Critical couplings of the tail 1/r⁴ with interior 3 − 2r² in two dimensions, from Birman–Schwinger traces

In the continuum in two dimensions, H = −∇² − g v(r) (ħ = 1, mass ½), with v(r) = 3 − 2r² for r < 1 and v(r) = 1/r⁴ beyond. Bound states with |m| = 1 appear at couplings g₁ < g₂ < …. Bound the first two from the sums Tₙ = Σⱼ gⱼ⁻ⁿ, then repeat for |m| = 2 and for |m| = 3.

Bounds are rounded outwards (lower ones down, upper ones up). Percentages come from the printed numbers.

At zero energy and r < 1 the radial function is r f, with f″ + 3f′/r = −g v f and f(0) = 1, and for r > 1 the decaying radial function is h/r, with h″ − h′/r = −g v h and h(∞) = 1. They match when the Jost function D(g) = f h + (f′h − f h′)/2, at r = 1, vanishes. In f = Σ(−g)ⁿfₙ and h = Σ(−g)ⁿhₙ, each order multiplies by v and then turns r^p into r^(p+2)/((p + 2)(p + 4)) inside, and r^(−p) into r^(2−p)/((p − 2)p) outside. With D = Σ(−g)ⁿdₙ:

f₁ = 3r²/8 − r⁴/12 and h₁ = 1/(8r²), so at r = 1, f₁ = 7/24, f₁′ = 5/12, h₁′ = −1/4
d₁ = 1/2 + 1/4 = 3/4 = 0.75
f₂ = 3r⁴/64 − r⁶/48 + r⁸/480 and h₂ = 1/(192r⁴), so at r = 1, f₂ = 9/320, f₂′ = 19/240, h₂′ = −1/48
d₂ = 13/192 + 19/192 + 1/64 = 35/192 ≈ 0.1822917
f₃ = 3r⁶/1024 − r⁸/512 + 23r¹⁰/57600 − r¹²/40320 and h₃ = 1/(9216r⁶), so at r = 1, f₃ = 2179/1612800, f₃′ = 911/161280, h₃′ = −1/1536
d₃ = 481/115200 + 23/1920 + 13/2304 + 1/2304 = 2561/115200 ≈ 0.02223090
d₄ = 148013/90316800, d₅ = 791237/9754214400, d₆ ≈ 2.885634×10⁻⁶

Decimals are shown rounded, and later steps use unrounded values. D is the determinant Π(1 − g/gⱼ) of a positive kernel, so T₁ = d₁, T₂ = d₁T₁ − 2d₂, and so on by Newton's identities:

T₂ = 9/16 − 35/96 = 19/96 ≈ 0.1979167
T₃ = 19/128 − 35/256 + 2561/38400 = 3011/38400 ≈ 0.07841146
T₄ = 3011/51200 − 665/18432 + 2561/153600 − 148013/22579200 = 9271/282240 ≈ 0.03284793
T₅ ≈ 0.01391853, T₆ ≈ 0.005913326

Positivity means Tₙ^(−1/n) < g₁ < Tₙ₋₁/Tₙ. By Bonferroni's inequalities, the first zero of D cut off at order n is a lower bound for odd n and an upper one for even n. A validated node count gives 2.351704 < g₁ < 2.351705, and brackets give each printed bound's relative error, from the middle of that interval.

n | Tₙ^(−1/n) | Tₙ₋₁/Tₙ | zero at order n
1 | 1.33 (43%) | none | 1.33 (43%)
2 | 2.24 (4.7%) | 3.79 (61%) | none
3 | 2.336 (0.67%) | 2.53 (7.6%) | 2.18 (7.3%)
4 | 2.3489 (0.12%) | 2.388 (1.5%) | 2.383 (1.3%)
5 | 2.35115 (0.024%) | 2.3601 (0.36%) | 2.3492 (0.11%)
6 | 2.35158 (0.0053%) | 2.3538 (0.089%) | 2.35187 (0.0070%)

Four traces also define a 2×2 Ritz problem, (T₁ − gT₂)(T₃ − gT₄) = (T₂ − gT₃)², or g² − 25.84216g + 55.66270 = 0. Its roots G₁ ≈ 2.3716 and G₂ ≈ 23.471 give g₁ ≤ 2.372, 1.8 times closer than T₃/T₄, and g₂ ≤ 23.5. Taking G₂⁻⁴ ≈ 3.30×10⁻⁶ out of T₄ raises that trace's bound from 2.348945 to g₁ ≥ 2.349004, which removes 2.1% of its error. Taking G₁⁻² ≈ 0.17779 out of T₂ gives g₂ ≥ 7.04, which is 23% below the node count's g₂ ≈ 9.1344.

For |m| = 2, the divisors are (p + 2)(p + 6) and (p − 2)(p + 2), and D = f h + (f′h − f h′)/4:
f₁ = r²/4 − r⁴/16 and h₁ = 1/(12r²), so at r = 1, f₁ = 3/16, f₁′ = 1/4, h₁′ = −1/6
d₁ = 1/4 + 1/8 = 3/8 = 0.375
f₂ = 3r⁴/128 − 11r⁶/960 + r⁸/768 and h₂ = 1/(384r⁴), so at r = 1, f₂ = 17/1280, f₂′ = 17/480, h₂′ = −1/96
d₂ = 17/768 + 11/384 + 1/192 = 43/768 ≈ 0.05598958
f₃ = 3r⁶/2560 − 13r⁸/15360 + 103r¹⁰/537600 − r¹²/73728 and h₃ = 1/(23040r⁶), so at r = 1, f₃ = 6497/12902400, f₃′ = 433/215040, h₃′ = −1/3840
d₃ = 29/28800 + 221/92160 + 7/6144 + 1/9216 = 67/14400 ≈ 0.004652778
d₄ = 80097/321126400
T₂ = 9/64 − 43/384 = 11/384 ≈ 0.02864583
T₃ = 11/1024 − 43/2048 + 67/4800 = 569/153600 ≈ 0.003704427
T₄ = 569/409600 − 473/294912 + 67/38400 − 80097/80281600 = 76933/144506880 ≈ 0.0005323830
Then g² − 61.21798g + 372.1602 = 0, so 6.583 ≤ g₁ ≤ 6.85 and, from T₃, 11.9 ≤ g₂ ≤ 54.4.

For |m| = 3, the divisors are (p + 2)(p + 8) and (p − 2)(p + 4), and D = f h + (f′h − f h′)/6:
f₁ = 3r²/16 − r⁴/20 and h₁ = 1/(16r²), so at r = 1, f₁ = 11/80, f₁′ = 7/40, h₁′ = −1/8
d₁ = 1/6 + 1/12 = 1/4 = 0.25
f₂ = 9r⁴/640 − 7r⁶/960 + r⁸/1120 and h₂ = 1/(640r⁴), so at r = 1, f₂ = 103/13440, f₂′ = 11/560, h₂′ = −1/160
d₂ = 7/640 + 17/1280 + 1/384 = 103/3840 ≈ 0.02682292
f₃ = 3r⁶/5120 − r⁸/2240 + 29r¹⁰/268800 − r¹²/120960 and h₃ = 1/(46080r⁶), so at r = 1, f₃ = 1157/4838400, f₃′ = 149/161280, h₃′ = −1/7680
d₃ = 317/806400 + 17/20160 + 31/76800 + 1/23040 = 181/107520 ≈ 0.001683408
d₄ = 7657/108380160
T₂ = 1/16 − 103/1920 = 17/1920 ≈ 0.008854167
T₃ = 17/7680 − 103/15360 + 181/35840 = 1/1792 ≈ 0.0005580357
T₄ = 1/7168 − 1751/7372800 + 181/430080 − 7657/27095040 = 43643/1083801600 ≈ 0.00004026844
Then g² − (10667040/93931)g + 1353.858 = 0, so 12.55 ≤ g₁ ≤ 13.54 and, from T₃, 18.6 ≤ g₂ ≤ 100.1.

In these two cases node counts give g₁ ≈ 6.6286 and 12.758, and g₂ ≈ 16.751 and 26.279, so g₂/g₁ goes from 3.88 to 2.53 and 2.06. Bargmann's 1/T₁ now falls short of g₁ by 60% and 69%, and T₂^(−1/2) by 11% and 17%. These intervals don't order the second |m| = 1 level and the first |m| = 3 level, which the node count puts at g ≈ 9.1344 and 12.758.